Sturm sequences for a spin 4 with anisotropy in a tilted field

A spin 4 has H = D(Sᶻ)² + bSᶻ − 2hSˣ. Enclose the two lowest levels E₀ and E₁ for
  (a) D = −1, b = 8, h = 1
  (b) D = 3, b = 1, h = 1
  (c) D = −2, b = −3, h = 1

Bounds are rounded outwards (lower ones down, upper ones up), and square roots are rounded up. Percentages come from the rounded numbers as printed, and are rounded up.

(a) In the states with Sᶻ = k − 4, for k = 0 to 8, H is tridiagonal, and the squared element from k to k + 1 is cₖ = h²(k + 1)(8 − k). The diagonal is d = (−48, −33, −20, −9, 0, 7, 12, 15, 16), and c = (8, 14, 18, 20, 20, 18, 14, 8). With √c ≤ (2.9, 3.8, 4.3, 4.5, 4.5, 4.3, 3.8, 2.9), Gershgorin gives E₀ ≥ −50.9. Gaussian elimination writes H − E as a sum of squares, weighted by the pivots q₀ = d₀ − E and qₖ₊₁ = dₖ₊₁ − E − cₖ/qₖ. By Sylvester's law of inertia, as many are negative as there are levels below E. They are exact fractions, shown rounded:
E | pivots (rounded) | levels below E
−48.6 | 0.60, 2.27, 22.42, 38.80, 48.08, 55.18, 60.27, 63.37, 64.47 | 0
−48.5 | 0.50, −0.50, 56.50, 39.18, 47.99, 55.08, 60.17, 63.27, 64.37 | 1
−33.6 | −14.40, 1.16, 1.48, 12.48, 32.00, 39.97, 45.15, 48.29, 49.43 | 1
−33.5 | −14.50, 1.05, 0.19, −70.98, 33.78, 39.91, 45.05, 48.19, 49.33 | 2
So −48.6 < E₀ < −48.5 and −33.6 < E₁ < −33.5. E₁ − E₀ is 15 to within 0.7%.

(b) The diagonal is d = (44, 24, 10, 2, 0, 4, 14, 30, 52), and c = (8, 14, 18, 20, 20, 18, 14, 8). With √c ≤ (2.9, 3.8, 4.3, 4.5, 4.5, 4.3, 3.8, 2.9), Gershgorin gives E₀ ≥ −9.
E | pivots (rounded) | levels below E
−5.6 | 49.60, 29.44, 15.12, 6.41, 2.48, 1.53, 7.87, 33.82, 57.36 | 0
−5.5 | 49.50, 29.34, 15.02, 6.30, 2.33, 0.90, −0.44, 67.32, 57.38 | 1
1.1 | 42.90, 22.71, 8.28, −1.27, 14.61, 1.53, 1.14, 16.67, 50.42 | 1
1.2 | 42.80, 22.61, 8.18, −1.40, 13.08, 1.27, −1.36, 39.11, 50.60 | 2
So −5.6 < E₀ < −5.5 and 1.1 < E₁ < 1.2. E₁ − E₀ is 6.7 to within 1.5%.

(c) The diagonal is d = (−20, −9, −2, 1, 0, −5, −14, −27, −44), and c = (8, 14, 18, 20, 20, 18, 14, 8). With √c ≤ (2.9, 3.8, 4.3, 4.5, 4.5, 4.3, 3.8, 2.9), Gershgorin gives E₀ ≥ −46.9.
E | pivots (rounded) | levels below E
−44.5 | 24.50, 35.17, 42.10, 45.07, 44.06, 39.05, 30.04, 17.03, 0.03 | 0
−44.4 | 24.40, 35.07, 42.00, 44.97, 43.96, 38.94, 29.94, 16.93, −0.07 | 1
−27.7 | 7.70, 17.66, 24.91, 27.98, 26.99, 21.96, 12.88, −0.39, 4.38 | 1
−27.6 | 7.60, 17.55, 24.80, 27.87, 26.88, 21.86, 12.78, −0.50, −0.26 | 2
So −44.5 < E₀ < −44.4 and −27.7 < E₁ < −27.6. E₁ − E₀ is 16.8 to within 0.6%.